Envelope bounds from Coulomb and oscillator tangents

(a) A particle in three dimensions has H = −∇² + V with V = ln(r + 1)/2 (ħ²/2m = 1). E(n, ℓ) is the level with n radial nodes and angular momentum ℓ. Enclose E(0, 0), E(0, 1) and E(2, 1).
(b) As in (a), with V = 4 ln(r + 1).
(c) As in (a), with V = 8 ln(r + 1).

Bounds are rounded outwards (lower ones down, upper ones up). Percentage gaps come from the rounded numbers as printed.

(a) Here V′ = 1/(2(r + 1)), and
  (r²V′)′ = r(r + 2)/(2(r + 1)²) ≥ 0
  (V′/r)′ = −(2r + 1)/(2r²(r + 1)²) ≤ 0
So V is convex in −1/r and concave in r². It lies above each tangent A − Z/r, with levels A − Z²/(2n + 2ℓ + 2)², and below each tangent B + ω²r², with levels B + ω(4n + 2ℓ + 3).

E(0, 0). The best Coulomb contact solves r³V′ = 2, near r = 2.38. At r = 5/2, Z = r²V′ = 25/28 and A = V + rV′ = 5/14 + ln(7/2)/2, so E ≥ 5/14 + ln(7/2)/2 − (25/56)² > 0.784. For the oscillator r³V′ = 9/2 near 3.41. At r = 3, ω² = V′/(2r) = 1/48 and B = V − rV′/2 = (1/2) ln 4 − 3/16, so E ≤ (1/2) ln 4 − 3/16 + 3√(1/48) < 0.939.

E(0, 1). The best Coulomb contact solves r³V′ = 8, near r = 4.43. At r = 9/2, Z = r²V′ = 81/44 and A = V + rV′ = 9/22 + ln(11/2)/2, so E ≥ 9/22 + ln(11/2)/2 − (81/176)² > 1.049. For the oscillator r³V′ = 25/2 near 5.44. At r = 5, ω² = V′/(2r) = 1/120 and B = V − rV′/2 = (1/2) ln 6 − 5/24, so E ≤ (1/2) ln 6 − 5/24 + 5√(1/120) < 1.144.

E(2, 1). The best Coulomb contact solves r³V′ = 32, near r = 8.46. At r = 8, Z = r²V′ = 32/9 and A = V + rV′ = 4/9 + (1/2) ln 9, so E ≥ 4/9 + (1/2) ln 9 − (4/9)² > 1.345. For the oscillator r³V′ = 169/2 near 13.5. At r = 13, ω² = V′/(2r) = 1/728 and B = V − rV′/2 = (1/2) ln 14 − 13/56, so E ≤ (1/2) ln 14 − 13/56 + 13√(1/728) < 1.570.

The bounds, and their gap as a share of the state's kinetic energy, are
level | lower | upper | numerical (uncertified) | kinetic energy (uncertified) | gap
E(0, 0) | 0.784 | 0.939 | 0.8713 | 0.182 | 85%
E(0, 1) | 1.049 | 1.144 | 1.0974 | 0.206 | 46%
E(2, 1) | 1.345 | 1.570 | 1.4732 | 0.226 | 99.6%

(b) Here V′ = 4/(r + 1), and
  (r²V′)′ = 4r(r + 2)/(r + 1)² ≥ 0
  (V′/r)′ = −4(2r + 1)/(r²(r + 1)²) ≤ 0
So V is convex in −1/r and concave in r².

E(0, 0). The best Coulomb contact solves r³V′ = 2, near r = 1.00. At r = 1, Z = r²V′ = 2 and A = V + rV′ = 2 + 4 ln 2, so E ≥ 2 + 4 ln 2 − 1² = 1 + 4 ln 2 > 3.77. For the oscillator r³V′ = 9/2 near 1.39. At r = 3/2, ω² = V′/(2r) = 8/15 and B = V − rV′/2 = 4 ln(5/2) − 6/5, so E ≤ 4 ln(5/2) − 6/5 + 3√(8/15) < 4.66.

E(0, 1). The best Coulomb contact solves r³V′ = 8, near r = 1.77. At r = 5/3, Z = r²V′ = 25/6 and A = V + rV′ = 5/2 + 4 ln(8/3), so E ≥ 5/2 + 4 ln(8/3) − (25/24)² > 5.33. For the oscillator r³V′ = 25/2 near 2.14. At r = 2, ω² = V′/(2r) = 1/3 and B = V − rV′/2 = 4 ln 3 − 4/3, so E ≤ 4 ln 3 − 4/3 + 5√(1/3) < 5.95.

E(2, 1). The best Coulomb contact solves r³V′ = 32, near r = 3.24. At r = 3, Z = r²V′ = 9 and A = V + rV′ = 3 + 4 ln 4, so E ≥ 3 + 4 ln 4 − (9/8)² = 111/64 + 4 ln 4 > 7.27. For the oscillator r³V′ = 169/2 near 5.03. At r = 5, ω² = V′/(2r) = 1/15 and B = V − rV′/2 = 4 ln 6 − 5/3, so E ≤ 4 ln 6 − 5/3 + 13√(1/15) < 8.86.

The bounds, and their gap as a share of the state's kinetic energy, are
level | lower | upper | numerical (uncertified) | kinetic energy (uncertified) | gap
E(0, 0) | 3.77 | 4.66 | 4.321 | 1.08 | 82%
E(0, 1) | 5.33 | 5.95 | 5.686 | 1.31 | 47%
E(2, 1) | 7.27 | 8.86 | 8.245 | 1.58 | 101%

(c) Here V′ = 8/(r + 1), and
  (r²V′)′ = 8r(r + 2)/(r + 1)² ≥ 0
  (V′/r)′ = −8(2r + 1)/(r²(r + 1)²) ≤ 0
So V is convex in −1/r and concave in r².

E(0, 0). The best Coulomb contact solves r³V′ = 2, near r = 0.761. At r = 3/4, Z = r²V′ = 18/7 and A = V + rV′ = 24/7 + 8 ln(7/4), so E ≥ 24/7 + 8 ln(7/4) − (9/7)² > 6.25. For the oscillator r³V′ = 9/2 near 1.05. At r = 1, ω² = V′/(2r) = 2 and B = V − rV′/2 = 8 ln 2 − 2, so E ≤ 8 ln 2 − 2 + 3√2 < 7.79.

E(0, 1). The best Coulomb contact solves r³V′ = 8, near r = 1.32. At r = 4/3, Z = r²V′ = 128/21 and A = V + rV′ = 32/7 + 8 ln(7/3), so E ≥ 32/7 + 8 ln(7/3) − (32/21)² > 9.02. For the oscillator r³V′ = 25/2 near 1.59. At r = 3/2, ω² = V′/(2r) = 16/15 and B = V − rV′/2 = 8 ln(5/2) − 12/5, so E ≤ 8 ln(5/2) − 12/5 + 5√(16/15) < 10.10.

E(2, 1). The best Coulomb contact solves r³V′ = 32, near r = 2.38. At r = 5/2, Z = r²V′ = 100/7 and A = V + rV′ = 40/7 + 8 ln(7/2), so E ≥ 40/7 + 8 ln(7/2) − (25/14)² > 12.54. For the oscillator r³V′ = 169/2 near 3.67. At r = 4, ω² = V′/(2r) = 1/5 and B = V − rV′/2 = 8 ln 5 − 16/5, so E ≤ 8 ln 5 − 16/5 + 13√(1/5) < 15.49.

The bounds, and their gap as a share of the state's kinetic energy, are
level | lower | upper | numerical (uncertified) | kinetic energy (uncertified) | gap
E(0, 0) | 6.25 | 7.79 | 7.237 | 1.89 | 81%
E(0, 1) | 9.02 | 10.10 | 9.648 | 2.35 | 46%
E(2, 1) | 12.54 | 15.49 | 14.370 | 2.95 | 100%